The transverse-field Ising model on a polyhedron of 6 triangles and 3 quadrilaterals, at Γ = 0.5

With Pauli matrices on 8 sites, H = C − Γ Σ Xᵢ and C = Σ J ZᵢZⱼ over 15 bonds:
J = 1 on 1–2, 1–7, 1–8, 2–3, 2–5, 3–4, 3–5, 3–7, 4–5, 4–7, 5–6, 5–8, 6–7, 6–8, 7–8
Bound the lowest energy E₀.

Bounds are rounded outwards (lower ones down, upper ones up), and the values g(b) are rounded down before they are summed. Errors come from the printed bounds.

C is least, −7, in 10 configurations, such as {1,5,7} down, which frustrates 1–7, 2–3, 3–4, 6–8. So −7 − 8×0.5 = −11 ≤ E₀ ≤ −7. Give each site half of its bonds' energy, of size at most ½Σ|J|. Xᵢ anticommutes with that, so E₀ ≥ −4×√(0.5² + 1.5²) − 2×√(0.5² + 2²) − 2×√(0.5² + 2.5²) ≥ −15.547. That ignores frustration. Sharing out only 0.15C, and bounding the rest by C's minimum, E₀ ≥ −0.85×7 − 4×√(0.5² + 0.225²) − 2×√(0.5² + 0.3²) − 2×√(0.5² + 0.375²) ≥ −10.560.

No off-diagonal element is positive, so E₀ ≥ min Hψ/ψ over configurations, for any ψ > 0 (Barta). Take ψ = r^(C/2) with r = 0.64. If flipping site i raises C by 2bᵢ, then Hψ/ψ = Σ g(bᵢ) with g(b) = −b/2 − 0.5×0.64ᵇ, which is at least −2.554 at b = 5, −2.084 at 4, −1.632 at 3, −1.205 at 2, −0.82 at 1, −0.5 at 0, −0.282 at −1, −0.221 at −2, −0.408 at −3, −0.981 at −4, −2.157 at −5. The worst configuration at each value of C:
C | configurations | down spins of the worst | Hψ/ψ
−7 | 10 | {1,5,7} | g(5) + g(3) + g(2) + 4g(1) + g(0) ≥ −9.171
−5 | 30 | {5,7} | 2g(5) + 2g(1) + 2g(0) + 2g(−1) ≥ −8.312
−3 | 42 | {1,4,6} | 3g(3) + g(1) + g(0) + 2g(−1) + g(−2) ≥ −7.001
−1 | 48 | {1,5} | g(5) + g(3) + g(1) + g(0) + 2g(−1) + g(−2) + g(−3) ≥ −6.699
1 | 54 | {1,3} | g(4) + g(3) + g(1) + 2g(−1) + g(−2) + 2g(−3) ≥ −6.137
3 | 42 | {2,5} | g(3) + g(1) + g(0) + 3g(−1) + g(−2) + g(−5) ≥ −6.176
5 | 14 | {5} | g(5) + 3g(−1) + 2g(−2) + g(−3) + g(−5) ≥ −6.407
7 | 6 | {3} | g(4) + 2g(−1) + 4g(−3) + g(−4) ≥ −5.261
9 | 8 | {1} | g(3) + g(−1) + g(−2) + 3g(−3) + g(−4) + g(−5) ≥ −6.497
15 | 2 | {} | 4g(−3) + 2g(−4) + 2g(−5) ≥ −7.908
So Barta's bound is E₀ ≥ −9.171.

The eigenvector certifies −8.26856 ≤ E₀ ≤ −8.26855. It has mean X ≈ 0.50, and weight ≈ 0.73 on the 10 minima of C. Optimized Barta and Rayleigh bounds, with sizes counted after symmetry, and errors from that upper end relative to the 1.26855 that it gains below −7:
  log ψ ∝ C (1 parameter): −9.140 (69%) and −8.101 (13%)
  a weight per bond (8 parameters): −8.682 (33%) and −8.205 (5.0%)
  + ZᵢZⱼ at distance 2 (16 parameters): −8.379 (8.7%) and −8.258 (0.83%)
  + any function of each bᵢ (23 parameters): −8.294 (2.0%) and −8.2652 (0.26%)
Minimizing ⟨H⟩ subject only to ⟨O†O⟩ ≥ 0 needs no enumeration. It gives −9.322 (83%; 52 moments) with O spanned by 1 and single Paulis, −8.761 (39%; 125 moments) with bond ZZ too and −8.288 (1.5%; 792 moments, 0.4 s) with all bond strings.

The two simple lower bounds at other fields, each retuned, with wC shared out among the sites and the rest bounded by C's minimum:
Γ | w | anticommutation ≥ | r | Barta ≥ | E₀ ≤
0.25 | 0.05 | −8.80 | 0.542 | −7.92 | −7.44
1 | 0.25 | −14.12 | 0.73 | −12.05 | −10.79
3 | 0.8 | −28.34 | 0.868 | −26.12 | −25.09
10 | 1 | −81.46 | 0.9533 | −80.80 | −80.35